Certified bond orders and spin densities of a C₁₂H₁₀ non-Kekulé diradical with one square and one hexagon in the Pariser–Parr–Pople model

The molecule is C₁₂H₁₀, with the SMILES [CH2]c1cccc([CH2])c1C1=CC=C1. Its 12 carbons, numbered in that order, have one π orbital each, and the 13 bonds are 1–2–…–7, 8–9–10–11–12, 2–8, 6–8 and 9–12. The Hamiltonian is H = −t Σ hᵢⱼ + U Σ nᵢ↑nᵢ↓ + Σ Vᵢⱼ(nᵢ − 1)(nⱼ − 1), where hᵢⱼ = Σσ (c†ᵢσ cⱼσ + h.c.) hops along a bond. Here t = 2.4 eV and U = 8 eV. The geometry is idealized as flat, with bonds of 1.4 Å, regular rings and radial bonds from the rings; 2–8–9–10 is trans. The last sum has each pair of atoms once. At r Å apart, Vᵢⱼ is the screened form U/(2√(1 + 0.6117r²)) rounded to 0.01 eV, which at the shortest distances gives 2.70 eV at 1.40 Å, 2.17 eV at 1.98 Å and 1.87 eV at 2.42 Å.

Consider the lowest state of this finite lattice model with 12 π electrons and total spin S = Sᶻ = 1, or the equal mixture if there are several. We bound its expectation values of 12 local operators X, such as h₁₂, Sᶻ₁₀, n₁↑n₁↓ and S₁·S₂. A bond's order is ⟨hᵢⱼ⟩/2.

Bounds are rounded outwards (lower ones down, upper ones up). Ratios and percentages come from the printed numbers.

The Hückel levels are ±5.748, ±4.663, ±3.394, ±2.791, ±0.887 and 0 (twice) eV, so 12 free electrons leave an open shell, with two in the two orbitals at 0 eV. A Lanczos vector of spin 1 over 627,264 determinants shows that the lowest triplet has ⟨H⟩ ≤ −22.4545 eV, against −20.9028 eV for the best determinant found, a correlation energy of 1.5517 eV. So that triplet's ⟨X⟩ lies between the least and greatest values over all moments that obey its ceiling on ⟨H⟩, make ⟨A†B⟩ a positive semidefinite matrix, and have ⟨A†Z⟩ = 0 for Z = Σnᵢ − 12 and the total Sᶻ − 1 and S⁺. They are also invariant under particle–hole conjugation and the symmetry (1↔7, 2↔6, 3↔5, 10↔12). A and B run over 1, cᵢσ, nᵢ, nᵢ↑nᵢ↓, cᵢ↑cᵢ↓ and the spins Sᵢ and the families below, together with adjoints, spin-rotated images and i ↔ j.

level | added | moments | ⟨H⟩ ≥ | room under the ceiling | room/correlation energy | seconds for all X
1 | nᵢ↓cᵢ↑ on the 12 atoms | 426 | −25.2911 | 2.8366 | 183% | 5.1
2 | c†ᵢσ cⱼσ′ and cᵢσ cⱼσ′ on the 13 bonds | 1074 | −24.3611 | 1.9066 | 123% | 44
3 | Sᶻᵢcⱼ↑ + S⁻ᵢcⱼ↓ on the 13 bonds | 1464 | −23.3207 | 0.8662 | 56% | 84
4 | stationarity conditions, ⟨[H, A†B]⟩ = 0, true of any eigenstate, for A and B of the form cᵢ↑ or nᵢ↓cᵢ↑ | 1597 | −23.3194 | 0.8649 | 56% | 150

Each end of each interval on ⟨X⟩ has its own verified certificate.

X | free electrons | level 1 | level 2 | level 3 | level 4 | symmetry-averaged trial state
h₁₂ | 1.446 | [0.02, 1.90] | [0.21, 1.82] | [0.561, 1.692] | [0.600, 1.653] | 1.254
h₂₃ | 1.028 | [−0.03, 1.73] | [0.20, 1.64] | [0.447, 1.465] | [0.491, 1.454] | 0.968
h₂₈ | 0.829 | [−0.07, 1.41] | [0.18, 1.37] | [0.373, 1.257] | [0.377, 1.254] | 0.825
h₃₄ | 1.336 | [0.24, 1.42] | [0.48, 1.42] | [0.793, 1.406] | [0.794, 1.402] | 1.223
h₉,₁₀ | 0.779 | [−0.12, 1.39] | [0.10, 1.33] | [0.286, 1.185] | [0.294, 1.178] | 0.747
h₁₂ − h₉,₁₀ | 0.667 | [−1.02, 1.62] | [−0.80, 1.35] | [−0.388, 1.157] | [−0.351, 1.116] | 0.507
Sᶻ₁₀ | 0.250 | [−0.30, 0.47] | [−0.27, 0.44] | [−0.237, 0.397] | [−0.226, 0.357] | 0.275
Sᶻ₁₁ | 0.000 | [−0.31, 0.50] | [−0.30, 0.49] | [−0.279, 0.394] | [−0.257, 0.341] | −0.129
n₁↑n₁↓ | 0.234 | [0.00, 0.35] | [0.00, 0.27] | [0.023, 0.207] | [0.027, 0.199] | 0.105
n₂↑n₂↓ | 0.250 | [0.04, 0.38] | [0.06, 0.33] | [0.100, 0.269] | [0.100, 0.268] | 0.180
S₁·S₂ | −0.196 | [−0.70, 0.70] | [−0.60, 0.14] | [−0.504, −0.027] | [−0.498, −0.032] | −0.304
S₂·S₈ | −0.064 | [−0.68, 0.68] | [−0.50, 0.20] | [−0.328, 0.067] | [−0.328, 0.067] | −0.117

Level 3 proves that the interaction lowers ⟨n₁↑n₁↓⟩. No level proves that bond 1–2 has a higher order than 9–10, that the interaction lowers ⟨S₁·S₂⟩ or that the spin density on atom 11 is negative, as in the trial state. Subtracting level 4's intervals of h₁₂ and h₉,₁₀ would give [−0.578, 1.359], 1.32 times as wide as bounding the difference itself. Stationarity narrows the intervals by 0% for S₂·S₈ up to 11% for Sᶻ₁₁.

A worse trial state raises the ceiling. At level 3 the interval for h₉,₁₀ then grows like this:

ceiling raised by | room | interval | width/√room
0 | 0.8662 | [0.286, 1.185] | 0.97
0.9 | 1.7662 | [0.057, 1.303] | 0.94
3 | 3.8662 | [−0.326, 1.406] | 0.88
10 | 10.8662 | [−1.086, 1.415] | 0.76

From the first row to the third, the width goes as the room to the power 0.44.